Error bounds on the dipole moment μ_z of HAlF

HAlF lies in the yz plane, with z pointing from Al to F and H on the +y side. It has Al–H = 1.61 Å, Al–F = 1.67 Å and ∠HAlF = 116°. Ĥ is the Coulomb Hamiltonian of 9 electrons (14 more are frozen) in 8 orbitals: 7a′² 8a′² 2a″² 9a′² 10a′¹ of Hartree–Fock (ROHF) in cc-pVDZ, and the 3 virtual combinations closest to the STO-3G space. Its rounded integrals define a finite-basis problem, not the continuum one. Energies are in mEh, with totals counted from E(ROHF) = −341.970 Eh. The spin-averaged Fock levels are 7a′ −661 (84% on F), 8a′ −611 (95% on F), 2a″ −606 (96% on F), 9a′ −490 (58% on H), 10a′ −140 (88% on Al), 3a″ 192 (96% on Al), 11a′ 413 (76% on Al) and 12a′ 490 (73% on Al). Percentages are uncertified weights of orbitals on atoms and, below, of vectors in excitations i → a of the ROHF determinant (only the largest are listed).

ψ is the lowest of 1204 ²A′ states (in Cs), and A is the dipole moment μ_z, Σqz over all charges q, about the centre of nuclear charge (in D). Operators are projected on these states. Enclose ⟨A⟩ in ψ from the means E, a and standard deviations σ, Δ of Ĥ, A in trial states φ: configuration interaction truncated by excitation rank. A sharp floor under the second level may be used. Bounds are rounded outwards. Widths are taken from the printed bounds; other table entries, intermediate steps and diagnostics use unrounded values.

As an exception, ratios quoted in the text come from the printed numbers. Bounds on sin θ are rounded up, and the worst-case cos θ down.

The one-electron matrix of A has the rounded eigenvalues −5.39, −4.92, −4.91, 0.23, 2.91, 3.25, 6.46, 6.55, and the frozen electrons add 10.46. Filling the unrounded ones from either end with 5 up spins and 4 down spins gives A₋ = −16.7 ≤ A ≤ A₊ = 49.1. Shell by shell, ROHF gives 10.463 (frozen electrons) − 2×4.440 (7a′) − 2×4.698 (8a′) − 2×4.776 (2a″) + 2×5.226 (9a′) + 4.928 (10a′) ≈ −1.98. The determinant's Δ² = 2×2.09² (9a′ → 11a′) + 1.95² (10a′ → 12a′) + 2×1.05² (2a″ → 3a″) + 2×0.904² (7a′ → 11a′) + 0.884² (10a′ → 11a′) + 2×0.521² (8a′ → 12a′) + … ≈ 4.37², and its σ² = 177² is 14% 9a′² → 12a′², 11% 7a′² → 11a′² and 10% 7a′ 2a″ → 3a″ 11a′. The second ²A′ level (81% 9a′ → 10a′), rounded down, is β = 206. A verified Cholesky factorization of Ĥ − β plus a rank-one term proves that only ψ lies below it (this step needs the whole matrix, and is not timed below).

Write ψ = φ cos θ + χ sin θ, with χ ⊥ φ. Any admixture of levels above β adds to the spread of φ's energy, so (Temple, Eckart) tan θ ≤ σ/(β − E), which for CIS is 174.6/(206 + 1.9): at worst, sin θ = 0.644 and cos θ = 0.7650. If B ⪰ 0 has mean b in φ, Cauchy–Schwarz gives ⟨B⟩ ≥ ⟨ψ|B|φ⟩²/b ≥ (b cos θ − Δ sin θ)²/b for a positive bracket (Weinhold). Here a = −1.98 and Δ = 4.390. For B = A + 16.7 the bracket is 14.72×0.7650 − 4.390×0.644 = 8.43, so ⟨A⟩ ≥ −16.7 + 8.43²/14.72 ≈ −11.9. For B = 49.1 − A the bracket is 51.08×0.7650 − 4.390×0.644 = 36.25, so ⟨A⟩ ≤ 49.1 − 36.25²/51.08 ≈ 23.4.

The same steps for each trial state, with the milliseconds taken to find it, give:
φ | dimension | ms | E | σ | a | Δ | sin θ ≤ | lower | upper
ROHF | 1 | <0.1 | 0.0 | 177 | −1.98 | 4.37 | 0.652 | −12.0 | 23.9
CIS | 20 | 0.2 | −1.9 | 175 | −1.98 | 4.39 | 0.644 | −11.9 | 23.4
CISD | 148 | 0.8 | −24.1 | 51.6 | −1.82 | 4.34 | 0.219 | −4.4 | 2.5
CISDT | 504 | 8 | −25.0 | 20.8 | −1.82 | 4.31 | 0.0898 | −2.7 | −0.6
CISDTQ | 936 | 65 | −25.1 | 5.04 | −1.81 | 4.31 | 0.0219 | −2.01 | −1.60
CISDTQ5 | 1154 | 100 | −25.1 | 0.351 | −1.815 | 4.31 | 0.00152 | −1.829 | −1.801
CISDTQ56 | 1201 | 120 | −25.1 | 0.0727 | −1.8149 | 4.31 | 0.000315 | −1.8177 | −1.8121

The ROHF value, −1.98478, is first excluded by CISDTQ5, and CISDTQ56 proves that correlation in this space raises ⟨A⟩ by 0.1670 to 0.1727 D. ⟨A⟩ is negative, as CISDT is the first to prove. The width at CISDTQ56 is 3.3% of 0.170, the distance from ROHF's −1.985 to the uncertified true −1.815.

Diagonalization (uncertified) gives E₀ = −25.15 and ⟨A⟩ = −1.81491, and locates the slack. For some of the trial states, the table compares the bound on sin θ that an exact E₀ would allow with the true value, and then shows what the error χ is made of and how much it changes ⟨A⟩:
φ | E − E₀ | Eckart's √((E − E₀)/(β − E₀)) | true sin θ | χ | unsigned cosine of χ and (A − a)φ | linear term, sin 2θ ⟨χ, Aφ⟩ | ⟨A⟩ − a
CIS | 23 | 0.32 | 0.14 | 91% doubles | 0.10 | 0.13 | 0.16
CISD | 1.0 | 0.067 | 0.023 | 76% triples | 0.0044 | 0.00089 | 0.0047
CISDT | 0.16 | 0.027 | 0.0081 | 93% quadruples | 0.030 | 0.0021 | 0.0026
CISDTQ | 0.0062 | 0.0052 | 0.0013 | 95% 5-fold excitations | 0.0017 | −1.9×10⁻⁵ | 4.3×10⁻⁶
CISDTQ5 | 1.8×10⁻⁵ | 0.00028 | 5.4×10⁻⁵ | 95% 6-fold excitations | 0.0011 | −5.0×10⁻⁷ | −4.3×10⁻⁷

At CISD, the bound on sin θ is 9.5 times the truth: it allows for an error only 231 above E₀, while the root-mean-square excitation is 2230. For CISD, (A − a)φ is 94% singles and χ mainly triples, and taking the two as parallel overstates the linear term 230-fold.

With CISDTQ56's sin θ ≤ 0.000315, other observables are bounded too:
observable | range | ROHF | a | Δ | lower | upper
occupation of 3a″, the number of electrons in that orbital | [0, 2] | 0 | 0.01112 | 0.134 | 0.01103 | 0.01121
electron repulsion, Σ1/r_ij over pairs of the 9 active electrons (in Eh) | [10.88, 19.77] | 16.2404 | 16.1222 | 1.19 | 16.1214 | 16.1230

Varying ∠HAlF, with new orbitals, CISDTQ56 gives:
∠HAlF | β − E | σ | sin θ ≤ | range | a | Δ | lower | upper
90° | 189 | 0.0714 | 0.000377 | [−13.4, 46.3] | −2.5102 | 4.10 | −2.5133 | −2.5071
116° | 231 | 0.0727 | 0.000315 | [−16.7, 49.1] | −1.8149 | 4.31 | −1.8177 | −1.8121
120° | 235 | 0.0730 | 0.000311 | [−17.1, 49.5] | −1.7182 | 4.38 | −1.7210 | −1.7154
140° | 241 | 0.0756 | 0.000315 | [−19, 51] | −1.3826 | 4.78 | −1.3856 | −1.3795
160° | 191 | 0.0776 | 0.000407 | [−20.3, 51.9] | −1.3888 | 5.03 | −1.3929 | −1.3846

So ⟨A⟩ rises at each step up to 140°.